Zero-point isotope shift between ¹²¹Sb³⁵Cl and ¹²¹Sb³⁷Cl

The ³Σ⁻ state of ¹²¹Sb³⁵Cl, not rotating and with electron spin ignored, is modelled in cm⁻¹ on the whole line by

H = −1.21815 d²/dx² + V, V = 28230y² − 700y³ + 1700y⁴ − 600y⁵, y = 1 − e⁻ˣ < 1.

Here x = 1.4(r − 2.358) for a bond length r in Å, and the reduced mass 27.1239 u gives the kinetic coefficient K = 1.21815. V was fitted to CCSD(T)/def2-TZVPP energies from 2.15 to 2.68 Å (rms error 0.8 cm⁻¹ about its unrounded minimum) and made to keep a single well outside that range; the rounded numbers define H.

For ¹²¹Sb³⁷Cl (reduced mass 28.3102 u) V is the same and K = 1.1671. With E(K) the lowest eigenvalue, bound Δ = E(1.21815) − E(1.1671), and the rms spread of r in ¹²¹Sb³⁵Cl. All claims are about this model, not about experiment.

Bounds, including derived ones and any figure marked "at least", are rounded outwards (lower ones down, upper ones up). Percentages of Δ come from the printed bounds, and ⟨V⟩ is the printed upper bound less the kinetic energy.

Sturm's theorem gives V ≥ 28150y², a Morse curve, so at each K used below

E(K) ≥ √(28150K) − K/4.

This is 184.873 for ¹²¹Sb³⁵Cl and 180.964 for ¹²¹Sb³⁷Cl. The state exp(−px − be⁻ˣ) has kinetic energy Kp/2. For ¹²¹Sb³⁵Cl, p = 151.78 and b = 152.3 give 92.445404 and ⟨V⟩ ≈ 92.738068, so E ≤ 185.183472, with energy variance 0.1375. For ¹²¹Sb³⁷Cl, p = 155.08 and b = 155.6 give 90.496934 and ⟨V⟩ ≈ 90.770032, so E ≤ 181.266966, with energy variance 0.1270. From V ≥ 28000y², the next levels are at least 551.3 and 539.6. Temple's inequality subtracts 0.1375/366.12 and 0.1270/358.33, leaving the lower bounds 185.183096 and 181.266610.

Subtracting gives 3.60 ≤ Δ ≤ 4.22 with the Morse bound. But H is linear in K, so E(K) is concave, and the slope Δ/0.05105 lies between those of chords reaching a distance h further out on either side, to fictitious masses. Errors in E are then multiplied by 0.05105/h, while curvature costs more as h grows. With h = 0.2, the Morse formula gives E(1.41815) ≥ 199.447 and E(0.9671) ≥ 164.754, so

(199.447 − 185.183472)/0.2 ≤ Δ/0.05105 ≤ (181.266966 − 164.754)/0.2, or 3.64 ≤ Δ ≤ 4.22.

The table repeats this with three grades of bound on E, each also calculated at the fictitious masses. The last multiplies the trial state by a sextic in y (6 ms per mass), which gives [185.1833562, 185.1833563] and [181.2668561, 181.2668562] for the two real ones.

Δ from | Morse | Temple | Temple, 7 functions
subtraction | [3.60, 4.22] | [3.91613, 3.91687] | [3.9165000, 3.9165002]
h = 0.6 | [3.4, 4.7] | [3.4, 4.7] | [3.4, 4.7]
h = 0.2 | [3.64, 4.22] | [3.72, 4.15] | [3.72, 4.15]
h = 0.05 | [3.51, 4.31] | [3.83, 4.01] | [3.83, 4.01]
h = 0.01 | [2.2, 5.6] | [3.86, 3.97] | [3.86, 3.97]
h = 0.002 | [−5, 12] | [3.86, 3.97] | [3.873, 3.961]

With the Morse bound, chords at h = 0.2 narrow the width from 16% of Δ to 15%. With Temple's, subtraction (0.019% of Δ) beats the best chords (2.8%, at h = 0.01). With 7 functions, subtraction (5.1×10⁻⁶% of Δ) beats the best chords (2.2%, at h = 0.002). The table's best ends give 3.9165000 ≤ Δ ≤ 3.9165002 cm⁻¹. The harmonic rule √28230·(√1.21815 − √1.1671) = 3.92730 is too high by at least 0.010; less the Morse term 0.05105/4 it is 3.91454, too low by at least 0.0019.

The slope dE/dK is ⟨−d²/dx²⟩. Chords to K = 1.21815 ± 0.001, with 11 functions, put it between 75.888 and 75.92, so Heisenberg's inequality gives Var x ≥ 1/(4·75.92). In the other direction, the sum rule Σₙ(Eₙ − E₀)|x₀ₙ|² = 1.21815 gives Var x ≤ 1.21815/(E₁ − E₀). From V ≥ 28200(y − 0.0002)² − 1, E₂ ≥ 917, and Lehmann's method with 10 functions proves E₁ − E₀ ≥ 368.57. Dividing by the scale 1.4 Å⁻¹, the rms spread of r in ¹²¹Sb³⁵Cl lies in [4.0988, 4.1065] pm. A grid solution has 4.1028 pm, with 0.35% of the sum rule beyond n = 1 (both uncertified). The harmonic value 4.09359 pm is too low by at least 0.0052 pm.

Gaps and ratios use the printed bounds unless stated. Intermediate decimals and uncertified values are each rounded from full precision.